Two-sided bounds on the π ionization energies of 1,4-dinitrobenzene

1,4-Dinitrobenzene, C₆H₄N₂O₄, has the SMILES O=[N+]([O-])c1ccc([N+](=O)[O-])cc1, whose order numbers its heavy atoms. It is held planar, with these (y, z) in Å and their images under y → −y and z → −z: O1 (1.09, 3.41), N2 (0, 2.84), C4 (0, 1.37), C5 (1.22, 0.70). Hydrogens lie on the outer bisectors, with C–H = 1.09 Å. Ĥ is the Coulomb Hamiltonian of 8 of its 14 valence π electrons (78 electrons in all are frozen) in 9 orbitals: π₄² π₅² π₆² π₇² of Hartree–Fock (RHF) in 6-31G, and the 5 virtual π combinations closest to the STO-3G space. Its rounded integrals define a finite-basis problem, not the continuum one. Energies are in eV, with totals counted from E(RHF) = −637.317 Eh. The Fock levels are π₄ −12.71, π₅ −12.70, π₆ −11.66 (32% each on C4 and C7), π₇ −11.01, π₈ 0.91 (12% each on N2 and N8), π₉ 2.57 (21% each on N2 and N8), π₁₀ 4.30, π₁₁ 5.49 (22% each on C4 and C7) and π₁₂ 10.52. Percentages are uncertified weights of orbitals on atoms and, below, of vectors in excitations i → a of the RHF determinant (only the largest are listed).

ψ is the lowest of 1368 ¹Ag states (in D₂h). Bound the vertical ionization energies I₁ ≤ I₂ ≤ …, counted within each symmetry, to ²B₁g, ²B₂g and ²Au states of C₆H₄N₂O₄⁺ in the same orbitals, with trial spaces of up to n + 1 holes and n particles (1h, 2h1p, …) and sharp floors under higher levels. Bounds are rounded outwards. Widths are taken from the printed bounds; other table entries, intermediate steps and diagnostics use unrounded values.

As exceptions, the intervals for I + ε and comparisons between bounds come from the printed numbers. In the tables, the Ritz value θ₁ is an upper bound, and so is rounded up.

A converged Temple bound fixes ψ's energy at −3.1434. Counted from there, Ritz values θ_j are upper bounds on I_j. Let W be the Gram matrix of their residuals, with W₁₁ = σ₁². Let β_m be level m + 1, rounded down after an untimed diagonalization and proved by a Cholesky factorization, so that I_(m+1) ≥ β_m. If θ_m < β_m, the eigenvalues of the m×m matrix θ_j δ_jk − W_jk/√((β_m − θ_j)(β_m − θ_k)) are lower bounds on I₁ to I_m (Lehmann; Temple for m = 1).

²B₁g has 1512 states, beginning with 83% π₇ hole, 63% π₄ hole, 31% π₄ π₆ → π₉ and 21% π₄ π₅ π₇ → π₈ π₉, and β₁ = 12.39, β₂ = 16.35 and β₃ = 17.31. The bare π₇ hole has θ = 11.006 + 3.143, and 4.9% of its variance is from 2h1p terms; its largest part is 26% π₄ π₅ π₇ → π₈ π₉. At 3h2p, θ₁ = 11.455, θ₂ = 12.946, W₁₁ = 8.522, W₂₂ = 12.31 and |W₁₂| = 0.2973. Temple gives I₁ ≥ 11.455 − 8.522/(12.39 − 11.455) > 2.33. For m = 2 the diagonal is 11.455 − 8.522/4.895 = 9.71 and 12.946 − 12.31/3.404 = 9.33, and the coupling 0.2973/√(4.895×3.404) = 0.0728, so I₁ ≥ 9.31 and I₂ ≥ 9.72.
space | size | ms | θ₁ | σ₁ | I₁ ≥ (m = 1) | I₁ ≥ (m = 2) | I₁ ≥ (m = 3) | I₂ without β₁
1h | 2 | 4 | 14.15 | 7.06 | – | −82.08 | – | [−8.49, 15.86]
2h1p | 18 | 4 | 13.93 | 6.96 | – | −8.26 | – | [−5.30, 14.51]
3h2p | 158 | 5 | 11.46 | 2.92 | 2.33 | 9.31 | – | [9.72, 12.95]
4h3p | 542 | 22 | 11.40 | 2.68 | 4.15 | 9.93 | 10.17 | [11.48, 12.50]
5h4p | 1076 | 140 | 11.189 | 0.635 | 10.853 | 11.110 | 11.122 | [12.18, 12.42]
6h5p | 1404 | 300 | 11.186 | 0.487 | 10.988 | 11.139 | 11.146 | [12.379, 12.393]
At 4h3p, m = 3 is 5.9 times as tight as Temple.

²B₂g has 1512 states, beginning with 81% π₆ hole, 41% π₅ π₇ → π₈, 20% π₅² → π₉ and 30% π₅ π₇ → π₈, and β₁ = 14.34, β₂ = 15.84 and β₃ = 18.40. The bare π₆ hole has θ = 11.657 + 3.143, and 9.3% of its variance is from 2h1p terms; its largest part is 23% π₄ π₅ π₆ → π₈ π₉. At 3h2p, Temple gives I₁ ≥ 11.808 − 3.186²/(14.34 − 11.808) ≈ 7.79.
space | size | ms | θ₁ | σ₁ | I₁ ≥ (m = 1) | I₁ ≥ (m = 2) | I₁ ≥ (m = 3)
1h | 1 | 2 | 14.81 | 7.40 | – | – | –
2h1p | 23 | 5 | 14.34 | 7.18 | – | – | –
3h2p | 156 | 5 | 11.81 | 3.19 | 7.79 | – | 3.78
4h3p | 548 | 23 | 11.71 | 2.82 | 8.69 | 9.78 | 10.52
5h4p | 1069 | 150 | 11.481 | 0.724 | 11.297 | 11.360 | 11.405
6h5p | 1407 | 310 | 11.476 | 0.547 | 11.371 | 11.407 | 11.432
At 4h3p, m = 3 is 2.5 times as tight as Temple. At 3h2p, m = 3 is 2.0 times looser than Temple.

²Au has 1512 states, beginning with 63% π₅ hole, 31% π₅ π₆ → π₉, 23% π₄ π₅ π₇ → π₈² and 33% π₇² → π₁₀, and β₁ = 16.34, β₂ = 17.43 and β₃ = 18.17. The bare π₅ hole has θ = 12.705 + 3.143, and 12% of its variance is from 2h1p terms; its largest part is 13% π₄ π₅² → π₈ π₉. At 3h2p, Temple gives I₁ ≥ 12.934 − 3.514²/(16.34 − 12.934) ≈ 9.30.
space | size | ms | θ₁ | σ₁ | I₁ ≥ (m = 1) | I₁ ≥ (m = 2) | I₁ ≥ (m = 3)
1h | 1 | 2 | 15.85 | 6.96 | −82.54 | – | –
2h1p | 19 | 5 | 14.47 | 6.30 | −6.70 | – | –
3h2p | 156 | 4 | 12.94 | 3.51 | 9.30 | – | –
4h3p | 544 | 20 | 12.49 | 1.97 | 11.47 | 11.57 | −20.45
5h4p | 1073 | 150 | 12.40 | 0.940 | 12.17 | 12.16 | 12.21
6h5p | 1407 | 310 | 12.379 | 0.242 | 12.363 | 12.366 | 12.367
At 6h5p, m = 3 is 1.3 times as tight as Temple. At 4h3p, m = 3 is 32 times looser than Temple.

The best bounds, including those from β, compare with Koopmans' theorem (ε is the Fock level, as rounded) as follows, for the distinct tabulated levels enclosed to within 2 eV:
state | largest part | I | width/I | Koopmans' −ε | I + ε
1 ²B₁g | 83% π₇ hole | [11.146, 11.186] | 0.36% | 11.01 | [0.136, 0.176]
1 ²B₂g | 81% π₆ hole | [11.432, 11.476] | 0.38% | 11.66 | [−0.228, −0.184]
1 ²Au | 63% π₅ hole | [12.367, 12.379] | 0.097% | 12.70 | [−0.333, −0.321]
2 ²B₁g | 63% π₄ hole | [12.39, 12.393] | 0.024% | 12.71 | [−0.320, −0.317]